The best order of 7 unequal ions in a linear harmonic trap

7 classical particles move on the x axis: 3 of kind A (charge q = 1, trap energy 0.5x²), 2 of kind B (charge q = 3, trap energy 0.5x²) and 2 of kind C (charge q = 6, trap energy 0.5x²). A pair at distance r adds qq′/r. Find the order in the ground state, and enclose its energy E₀.

Bounds, including the cost of other orders, are rounded outwards (lower ones down, upper ones up), and the closest rival's energy down and its slack up. Percentages come from the printed bounds.

Clusters first. Write each trap energy as kx²/2. The k total 7, so Lagrange's identity bounds the trap energy below by Σ_pairs kk′r²/14, and each pair can be minimized alone.
pair | number | energy | best r | minimum
AA | 3 | (1/14)r² + 1/r | 1.913 | 0.7841
AB | 6 | (1/14)r² + 3/r | 2.759 | 1.6311
AC | 6 | (1/14)r² + 6/r | 3.476 | 2.5892
BB | 1 | (1/14)r² + 9/r | 3.979 | 3.3928
BC | 4 | (1/14)r² + 18/r | 5.013 | 5.3857
CC | 1 | (1/14)r² + 36/r | 6.316 | 8.5492
So E₀ ≥ 61.15. The sum of a triple's three such pair energies has the minimum (certified as below) AAA 2.625 (×1), AAB 4.322 (×6), AAC 6.240 (×6), BAB 6.832 (×3), BAC 9.717 (×12), CAC 13.757 (×3), BBC 15.353 (×2), CBC 20.357 (×2). Each pair lies in 5 triples, and dividing the total by 5 gives E₀ ≥ 63.15. The 35 clusters of 4, divided by 10, give 65.75. The 21 clusters of 5, divided by 10, give 68.38.

In a fixed order each pair energy is convex in x′ − x, so it lies above its tangent at trial positions, a constant force qq′/r². The particles then decouple. With G the net force on one from the others, minimizing kx²/2 − Gx gives E ≥ E_trial − Σ (kx − G)²/(2k) for that whole order. Take CBAAABC at −4.5, −1.9, −0.7, 0, 0.7, 1.9, 4.5. For each later particle, a row gives the distance, the pair energy and the force on that particle.
C₁ | 2.6, 6.92308, 2.663 | 3.8, 1.57895, 0.416 | 4.5, 1.33333, 0.296 | 5.2, 1.15385, 0.222 | 6.4, 2.8125, 0.439 | 9, 4, 0.444
B₂ | 1.2, 2.5, 2.083 | 1.9, 1.57895, 0.831 | 2.6, 1.15385, 0.444 | 3.8, 2.36842, 0.623 | 6.4, 2.8125, 0.439
A₃ | 0.7, 1.42857, 2.041 | 1.4, 0.71429, 0.51 | 2.6, 1.15385, 0.444 | 5.2, 1.15385, 0.222
A₄ | 0.7, 1.42857, 2.041 | 1.9, 1.57895, 0.831 | 4.5, 1.33333, 0.296
A₅ | 1.2, 2.5, 2.083 | 3.8, 1.57895, 0.416
B₆ | 2.6, 6.92308, 2.663
particle | G | kx | slack
C₁ | −4.48 | −4.5 | 0.00020
B₂ | −1.757 | −1.9 | 0.010
A₃ | −0.718 | −0.7 | 0.00016
A₄ | 0 | 0 | 0
A₅ | 0.718 | 0.7 | 0.00016
B₆ | 1.757 | 1.9 | 0.010
C₇ | 4.48 | 4.5 | 0.00020
The rows' pair energies sum to 17.80171 + 10.41372 + 4.45056 + 4.34085 + 4.07895 + 6.92308, and the trap adds 24.35000. The minimum for CBAAABC is therefore in [72.338, 72.359].

trial for CBAAABC | lower | upper | gap/E₀
equal spacing 1.5 from −4.5, matched to the equilibrium | −27 | 84 | 153%
equilibrium rounded to 0.1 | 72.338 | 72.359 | 0.029%
equilibrium rounded to 0.01 | 72.3530 | 72.3559 | 0.0040%
equilibrium rounded to 0.001 | 72.355491 | 72.355538 | 6.5×10⁻⁵%
Measured from the final upper bound, the cluster bounds leave 15%, 13%, 9.1% and 5.5%.

The closest rival, CABAABC, taken at −4.3, −2.1, −1, 0.1, 0.8, 2, 4.6, has the unbalanced forces −0.041, 0.223, 0.153, −0.272, 0.017, −0.116, −0.063, so it can't go below its energy less its slack, 73.583 − 0.084 = 73.499. Certifying all 108 orders (up to reflection) at their equilibria, in interval arithmetic, took 0.2 s. The table has the lowest 14 and the highest two.
rank | order | spacings | E, at least
1 | CBAAABC | 2.61, 1.18, 0.70, 0.70, 1.18, 2.61 | 72.355533
2 | CABAABC | 2.24, 1.07, 1.06, 0.71, 1.19, 2.60 | 73.57
3 | CAAABBC | 2.22, 0.75, 0.69, 1.03, 1.59, 2.57 | 74.08
4 | CAABABC | 2.22, 0.75, 1.01, 1.05, 1.21, 2.59 | 74.10
5 | CABABAC | 2.23, 1.06, 1.08, 1.08, 1.06, 2.23 | 74.89
6 | CAABBAC | 2.22, 0.75, 1.00, 1.47, 1.06, 2.23 | 75.59
7 | BCAAABC | 2.24, 1.61, 0.71, 0.70, 1.19, 2.61 | 76.52
8 | BBAAACC | 1.85, 1.19, 0.70, 0.70, 1.57, 3.06 | 77.40
9 | BCAABAC | 2.22, 1.63, 0.72, 1.07, 1.07, 2.24 | 77.84
10 | BCABAAC | 2.21, 1.65, 1.08, 1.00, 0.75, 2.23 | 78.50
11 | BCBAAAC | 2.18, 2.07, 1.02, 0.68, 0.74, 2.23 | 78.62
12 | BABAACC | 1.51, 1.02, 1.07, 0.72, 1.58, 3.05 | 78.98
13 | BACAABC | 1.55, 1.34, 1.44, 0.73, 1.21, 2.60 | 79.58
14 | BBAACAC | 1.84, 1.20, 0.72, 1.41, 1.40, 2.32 | 79.78
107 | AACCBBA | 0.73, 1.15, 2.31, 1.82, 1.45, 0.95 | 99.93
108 | AABCCBA | 0.72, 0.88, 1.74, 2.33, 1.80, 0.94 | 100.81
The first equilibrium's energy is at most 72.355534. So 72.355533 ≤ E₀ ≤ 72.355534, and the ground state is CBAAABC. Any inequivalent order costs at least 1.2 more, about 1.7% of E₀.